Three Coulomb attractions of strengths 1, 4 and 1 between masses 1, 2 and 6

In the 3D continuum (ħ = 1), three particles with masses 1, 2 and 6 have
H = p₁²/2 + p₂²/4 + p₃²/12 − 1/r₁₂ − 4/r₁₃ − 1/r₂₃.
E is the bottom of the spectrum at zero total momentum.

Final and intermediate bounds are rounded outwards (lower ones down, upper ones up), with their coefficients rounded in the safe direction and the minima after the result to the nearest. Gaps come from the printed bounds.

1. Pairs. If the momentum k is conjugate to a separation r, then ak² − g/r is a hydrogen atom, so at least −g²/(4a). A sum of such terms is at least the sum of their minima. If each particle splits its kinetic energy equally among its pairs, they get a = 3/8, 7/24, 1/6, and E ≥ −(1/(3/8) + 16/(7/24) + 1/(1/6))/4 = −667/42 ≥ −15.881.

2. Pairs at zero total momentum. Each of these momenta is conjugate to its pair's separation, and is squared using p₁ + p₂ + p₃ = 0:
k₁₂ = p₁/3 − 2p₂/3, k₁₂² = p₁²/3 + 2p₂²/3 − 2p₃²/9
k₁₃ = 0.8p₁ − p₃/5, k₁₃² = 0.8p₁² − 0.16p₂² + p₃²/5
k₂₃ = 0.9p₂ − p₃/10, k₂₃² = −0.09p₁² + 0.9p₂² + p₃²/10
The kinetic energy is at least 0.222k₁₂² + 0.556k₁₃² + 0.212k₂₃², term by term:
p₁²: (1/3)·0.222 + 0.8·0.556 − 0.09·0.212 ≤ 1/2
p₂²: (2/3)·0.222 − 0.16·0.556 + 0.9·0.212 ≤ 1/4
p₃²: −(2/9)·0.222 + 0.2·0.556 + 0.1·0.212 ≤ 1/12
So E ≥ −(1/0.222 + 16/0.556 + 1/0.212)/4 ≥ −9.500.

3. Local energy. The positive ψ = exp(−2r₁₂/3 − 24r₁₃/7 − 3r₂₃/2) cancels every 1/r, and by Barta's inequality E is at least the least value of
Hψ/ψ = −1/3 − 48/7 − 3/4 − (16/7)·cos θ₁ − (1/2)·cos θ₂ − (6/7)·cos θ₃,
where θᵢ is the triangle's angle at i. With unit vectors eᵢ along the opposite sides, taken round the triangle, Σ wᵢ cos θᵢ = w₁w₂w₃(Σ 1/wᵢ² − |Σ eᵢ/wᵢ|²)/2. Here that vector's length is at least 2 − 7/16 − 7/6 ≥ 0, so the cosine terms are largest on a line with particle 2 in the middle, where they give 16/7 + 6/7 − 1/2 = 37/14. So E ≥ −10.584.

4. A trial state. Any state's mean energy bounds E from above. Put r₁₂ = x + y, r₁₃ = x + z, r₂₃ = y + z, with volume r₁₂r₁₃r₂₃ dx dy dz. For the weight exp(−αx − βy − γz), let Π = αβγ. In units of 1/Π³, the overlap (the integral of 1) is 2(α + β + γ)(αβ + αγ + βγ) − 4Π, and the integral of 1/r₁₂ is 2α²β² + (α + β + γ)Π. By parts, ψ = e^(−F) has ⟨p²⟩ = ⟨∇²F⟩/2. Take ψ = exp(−r₁₂/2 − 5r₁₃/2 − 3r₂₃/2).
ψ² has (α, β, γ) = (6, 4, 8), Π = 192 and overlap 2·18·104 − 4·192 = 2976. 1/r₁₂ gives 2·24² + 3456 = 4608, 1/r₁₃ gives 2·48² + 3456 = 8064 and 1/r₂₃ gives 2·32² + 3456 = 5504.
Then p₁² gives (1/2)·4608 + (5/2)·8064 = 22464, p₂² gives (1/2)·4608 + (3/2)·5504 = 10560 and p₃² gives (5/2)·8064 + (3/2)·5504 = 28416. The kinetic energy is (1/2)·22464 + (1/4)·10560 + (1/12)·28416 = 16240 and the net attraction is 4608 + 4·8064 + 5504 = 42368.
Multiplying the exponents by λ gives ⟨H⟩ ≤ 5.4570λ² − 14.236λ. At λ ≈ 1.304, E ≤ −14.236²/(4·5.4570) ≤ −9.284.

Result: −9.500 ≤ E ≤ −9.284. Relative to the trial state's total binding, 9.284, the gaps are 71.1% (equal shares), 2.3% (tuned shares) and 14.0% (local energy). A large basis gives −9.302 (uncertified), 0.198 above the lower bound and 0.018 below the upper.

In the trial state at λ = 1.304, ⟨p₁²⟩ ≈ 12.835, ⟨p₂²⟩ ≈ 6.0337 and ⟨p₃²⟩ ≈ 16.236. The pair terms of step 2 then average:
12: 0.222·4.6928 − 2.0191 ≈ −0.977, against the minimum −1.126
13: 0.556·12.550 − 4·3.5334 ≈ −7.156, against the minimum −7.194
23: 0.212·5.8988 − 2.4117 ≈ −1.161, against the minimum −1.179

Second case. Three particles with masses 1, 2 and 6 have
H = p₁²/2 + p₂²/4 + p₃²/12 − 2/r₁₂ − 1/r₁₃ − 1/r₂₃.

1. Pairs. If each particle splits its kinetic energy equally among its pairs, they get a = 3/8, 7/24, 1/6, and E ≥ −(4/(3/8) + 1/(7/24) + 1/(1/6))/4 = −211/42 ≥ −5.024.

2. Pairs at zero total momentum.
k₁₂ = 2p₁/3 − p₂/3, k₁₂² = 2p₁²/3 + p₂²/3 − 2p₃²/9
k₁₃ = 2p₁/3 − p₃/3, k₁₃² = 2p₁²/3 − 2p₂²/9 + p₃²/3
k₂₃ = p₂/2 − p₃/2, k₂₃² = −p₁²/4 + p₂²/2 + p₃²/2
The kinetic energy is at least 0.57k₁₂² + 0.27k₁₃² + 0.24k₂₃², term by term:
p₁²: (2/3)·0.57 + (2/3)·0.27 − (1/4)·0.24 = 1/2
p₂²: (1/3)·0.57 − (2/9)·0.27 + (1/2)·0.24 = 1/4
p₃²: −(2/9)·0.57 + (1/3)·0.27 + (1/2)·0.24 = 1/12
So E ≥ −(4/0.57 + 1/0.27 + 1/0.24)/4 ≥ −3.722.

3. Local energy. The positive ψ = exp(−4r₁₂/3 − 6r₁₃/7 − 3r₂₃/2) cancels every 1/r, and by Barta's inequality E is at least the least value of
Hψ/ψ = −4/3 − 3/7 − 3/4 − (8/7)·cos θ₁ − cos θ₂ − (3/14)·cos θ₃,
where θᵢ is the triangle's angle at i. With unit vectors eᵢ along the opposite sides, taken round the triangle, Σ wᵢ cos θᵢ = w₁w₂w₃(Σ 1/wᵢ² − |Σ eᵢ/wᵢ|²)/2. Here that vector's length is at least 14/3 − 7/8 − 1 ≥ 0, so the cosine terms are largest on a line with particle 3 in the middle, where they give 8/7 + 1 − 3/14 = 27/14. So E ≥ −4.441.

4. A trial state. Take ψ = exp(−3r₁₂/2 − 3r₁₃/2 − 5r₂₃/2).
ψ² has (α, β, γ) = (6, 8, 8), Π = 384 and overlap 2·22·160 − 4·384 = 5504. 1/r₁₂ gives 2·48² + 8448 = 13056, 1/r₁₃ gives 2·48² + 8448 = 13056 and 1/r₂₃ gives 2·64² + 8448 = 16640.
Then p₁² gives (3/2)·13056 + (3/2)·13056 = 39168, p₂² gives (3/2)·13056 + (5/2)·16640 = 61184 and p₃² gives (3/2)·13056 + (5/2)·16640 = 61184. The kinetic energy is (1/2)·39168 + (1/4)·61184 + (1/12)·61184 = 119936/3 and the net attraction is 2·13056 + 13056 + 16640 = 55808.
Multiplying the exponents by λ gives ⟨H⟩ ≤ 7.2636λ² − 10.139λ. At λ ≈ 0.6979, E ≤ −10.139²/(4·7.2636) ≤ −3.538.

Result: −3.722 ≤ E ≤ −3.538. Relative to the trial state's total binding, 3.538, the gaps are 42.0% (equal shares), 5.2% (tuned shares) and 25.5% (local energy). A large basis gives −3.555 (uncertified).

Since ⟨k²⟩ ≥ ⟨1/r⟩², step 2 also shows that the true ground state has Σ a(⟨1/r⟩ − g/(2a))² ≤ 3.722 − 3.538 = 0.184. Hence
⟨1/r₁₂⟩ lies within √(0.184/0.57) of 2/(2·0.57), so between 1.18 and 2.33; the trial state has 1.66.
⟨1/r₁₃⟩ lies within √(0.184/0.27) of 1/(2·0.27), so between 1.02 and 2.68; the trial state has 1.66.
⟨1/r₂₃⟩ lies within √(0.184/0.24) of 1/(2·0.24), so between 1.20 and 2.96; the trial state has 2.11.

Third case. Three particles with masses 1, 2 and 6 have
H = p₁²/2 + p₂²/4 + p₃²/12 − 2/r₁₂ − 1/r₁₃ − 3/r₂₃.

1. Pairs. If each particle splits its kinetic energy equally among its pairs, they get a = 3/8, 7/24, 1/6, and E ≥ −(4/(3/8) + 1/(7/24) + 9/(1/6))/4 = −715/42 ≥ −17.024.

2. Pairs at zero total momentum.
k₁₂ = 0.85p₁ − 0.15p₂, k₁₂² = 0.85p₁² + 0.15p₂² − 0.1275p₃²
k₁₃ = 0.9p₁ − p₃/10, k₁₃² = 0.9p₁² − 0.09p₂² + p₃²/10
k₂₃ = 5p₂/8 − 3p₃/8, k₂₃² = −15p₁²/64 + 5p₂²/8 + 3p₃²/8
The kinetic energy is at least 0.454k₁₂² + 0.21k₁₃² + 0.32k₂₃², term by term:
p₁²: 0.85·0.454 + 0.9·0.21 − (15/64)·0.32 ≤ 1/2
p₂²: 0.15·0.454 − 0.09·0.21 + (5/8)·0.32 ≤ 1/4
p₃²: −0.1275·0.454 + 0.1·0.21 + (3/8)·0.32 ≤ 1/12
So E ≥ −(4/0.454 + 1/0.21 + 9/0.32)/4 ≥ −10.425.

3. Local energy. The positive ψ = exp(−4r₁₂/3 − 6r₁₃/7 − 9r₂₃/2) cancels every 1/r, and by Barta's inequality E is at least the least value of
Hψ/ψ = −4/3 − 3/7 − 27/4 − (8/7)·cos θ₁ − 3·cos θ₂ − (9/14)·cos θ₃,
where θᵢ is the triangle's angle at i. With unit vectors eᵢ along the opposite sides, taken round the triangle, Σ wᵢ cos θᵢ = w₁w₂w₃(Σ 1/wᵢ² − |Σ eᵢ/wᵢ|²)/2. Here that vector's length is at least 14/9 − 1/3 − 7/8 ≥ 0, so the cosine terms are largest on a line with particle 3 in the middle, where they give 3 + 8/7 − 9/14 = 7/2. So E ≥ −12.012.

4. A trial state. Take ψ = exp(−r₁₂ − 3r₁₃/2 − 9r₂₃/2).
ψ² has (α, β, γ) = (5, 11, 12), Π = 660 and overlap 2·28·247 − 4·660 = 11192. 1/r₁₂ gives 2·55² + 18480 = 24530, 1/r₁₃ gives 2·60² + 18480 = 25680 and 1/r₂₃ gives 2·132² + 18480 = 53328.
Then p₁² gives 24530 + (3/2)·25680 = 63050, p₂² gives 24530 + (9/2)·53328 = 264506 and p₃² gives (3/2)·25680 + (9/2)·53328 = 278496. The kinetic energy is (1/2)·63050 + (1/4)·264506 + (1/12)·278496 = 241719/2 and the net attraction is 2·24530 + 25680 + 3·53328 = 234724.
Multiplying the exponents by λ gives ⟨H⟩ ≤ 10.7988λ² − 20.9724λ. At λ ≈ 0.9711, E ≤ −20.9724²/(4·10.7988) ≤ −10.182.

Result: −10.425 ≤ E ≤ −10.182. Relative to the trial state's total binding, 10.182, the gaps are 67.2% (equal shares), 2.4% (tuned shares) and 18.0% (local energy). A large basis gives −10.208 (uncertified).

In the trial state at λ = 0.9711, ⟨p₁²⟩ ≈ 5.31258, ⟨p₂²⟩ ≈ 22.2872 and ⟨p₃²⟩ ≈ 23.4660. The pair terms of step 2 then average:
12: 0.454·4.86686 − 2·2.12840 ≈ −2.047, against the minimum −2.203
13: 0.21·5.12207 − 2.22819 ≈ −1.153, against the minimum −1.190
23: 0.32·21.4841 − 3·4.62713 ≈ −7.006, against the minimum −7.031